Making a bootstrap see the offset charge of two capacitively coupled Josephson junctions

Superconducting islands 1 and 2 and the ground, 0, are joined by the junctions 1–2 and 2–0. A junction of the default area, 1, has capacitance C and Josephson energy 0.5, in units of e²/2C. A further capacitance C joins 1–0. H = 4(n − g)ᵀc⁻¹(n − g) + V, where c is the capacitance matrix in units of C, nⱼ = −i ∂/∂φⱼ counts Cooper pairs, with no cut-off, the offset charges are g = (0.5, 0.5), and
  V = −0.5 cos φ₂ − 0.5 cos(φ₁ − φ₂).
Bound the ground energy E₀.

Bounds, including those on the charging energy, ε and the shift, are rounded outwards (lower ones down, upper ones up). Gaps and percentages come from the printed numbers.

Here c = [2, −1; −1, 2], so the charging energy at g = 0 is (8n₁² + 8n₁n₂ + 8n₂²)/3. With the offsets it is (8n₁² + 8n₁n₂ + 8n₂² − 12n₁ − 12n₂ + 6)/3. With uⱼ = exp(iφⱼ), n − g has the same commutators as n, so squares alone can't prove more than the ground energy at g = 0. But charges are integers, which makes each of these products P nonnegative:
  n₁(n₁ − 1), n₂(n₂ − 1), (n₁ + n₂ − 1)(n₁ + n₂ − 2), (n₁ − n₂)(n₁ − n₂ − 1)

Subtracting
  1.2n₁(n₁ − 1) + 0.9n₂(n₂ − 1)
leaves the charging energy (44n₁² + 80n₁n₂ + 53n₂² − 84n₁ − 93n₂ + 60)/30, which is at least 0.525 for all real n. Its offset can only raise the energy, so E₀ ≥ 0.525 + min ε, where ε is the local energy of any exp F under (44n₁² + 80n₁n₂ + 53n₂²)/30 + V. Take
  F = 0.22 cos φ₂ + 0.47 cos(φ₁ − φ₂)
  ∂₁F = −0.47 sin(φ₁ − φ₂)
  ∂₂F = −0.22 sin φ₂ + 0.47 sin(φ₁ − φ₂)
  ε = (−63205 − 26884 cos φ₁ − 66800 cos φ₂ − 140200 cos(φ₁ − φ₂) + 25652 cos 2φ₂ + 26884 cos(φ₁ − 2φ₂) + 37553 cos(2φ₁ − 2φ₂))/600000
A sum of squares proves ε ≥ −0.41, so E₀ ≥ 0.115. With more harmonics,
  F = 0.05 cos φ₁ + 0.25 cos φ₂ + 0.65 cos(φ₁ − φ₂) − 0.01 cos 2φ₂ − 0.01 cos(φ₁ − 2φ₂) − 0.03 cos(2φ₁ − 2φ₂)
  ε = (−106970 + 1126 cos φ₁ − 28400 cos φ₂ + 788 cos 2φ₁ + 13380 cos(φ₁ + φ₂) − 72440 cos(φ₁ − φ₂) − 9635 cos 2φ₂ + 6500 cos(2φ₁ − φ₂) − 800 cos(φ₁ + 2φ₂) + 24090 cos(φ₁ − 2φ₂) − 5300 cos 3φ₂ + 31385 cos(2φ₁ − 2φ₂) − 6680 cos(φ₁ − 3φ₂) + 212 cos 4φ₂ − 240 cos(3φ₁ − 2φ₂) − 7800 cos(2φ₁ − 3φ₂) + 264 cos(φ₁ − 4φ₂) − 13260 cos(3φ₁ − 3φ₂) + 408 cos(2φ₁ − 4φ₂) + 360 cos(3φ₁ − 4φ₂) + 612 cos(4φ₁ − 4φ₂))/600000
Now ε ≥ −0.31, so E₀ ≥ 0.215. On the charge states (0, 0), (0, 1), (0, 2), (1, 0), (1, 1),
  H = [2, −0.25, 0, 0, 0; −0.25, 2/3, −0.25, −0.25, 0; 0, −0.25, 14/3, 0, −0.25; 0, −0.25, 0, 2/3, −0.25; 0, 0, −0.25, −0.25, 2],
and the vector (0.15, 1, 0.07, 0.97, 0.16) gives E₀ ≤ 0.369.

Level L imposes ⟨O†O⟩ ≥ 0 on products of up to L of V's exponentials, or up to L − 1 and one charge, and ⟨O†PO⟩ ≥ 0 on products of up to L − 1. The duals are checked exactly. The gap is the distance to the best upper bound, relative to the shift E₀(g) − E₀(0) ≈ 0.440.

L | free moments | lower bound without P | with P | gap | seconds
1 | 15 | −0.18 | 0.18 | 0.38 | 0.03
2 | 67 | −0.0937 | 0.3442 | 0.0075 | 0.1
3 | 167 | −0.092852 | 0.347443 | 1.7×10⁻⁴ | 2
4 | 315 | −0.0928468 | 0.3475147 | 9.3×10⁻⁶ | 22

A trial state with all |nⱼ| ≤ 15 gives E₀ ≤ 0.3475188. At g = 0, the last bound without P and a similar trial state put E₀(0) in [−0.0928468, −0.0928467], so the shift lies in [0.4403614, 0.4403656]. At level 2 the heaviest term with P is about 1.1 O†PO, with P = n₁(n₁ − 1) and O ≈ 1 + 0.1u₂ + 0.1u₂⁻¹ − 0.1u₁u₂⁻¹ − 0.1u₁⁻¹u₂, rounded to tenths and without any smaller terms.

kept at level 2 (selected cases) | lower bound | part of the full gain
no P | −0.0937 | 0%
only ⟨P⟩ ≥ 0 | 0.2775 | 84.8%
only single islands' P | 0.3442 | 100%
only P = n₁(n₁ − 1) | 0.2795 | 85.2%
only P = n₂(n₂ − 1) | 0.2192 | 71.5%
only P = (n₁ + n₂ − 1)(n₁ + n₂ − 2) | −0.0937 | 0%
everything | 0.3442 | 100%

The last optimum without P has ⟨n⟩ = g, and its least ⟨P⟩ is ⟨n₁(n₁ − 1)⟩ = −0.23, which no integer charge allows.

As the first offset varies, with the products P shifted to follow it:

g₁ | E₀, from level 2 and a trial state
0 | [0.3442, 0.3476]
0.1 | [0.3316, 0.3350]
0.2 | [0.3133, 0.3173]
0.3 | [0.3133, 0.3173]
0.4 | [0.3316, 0.3350]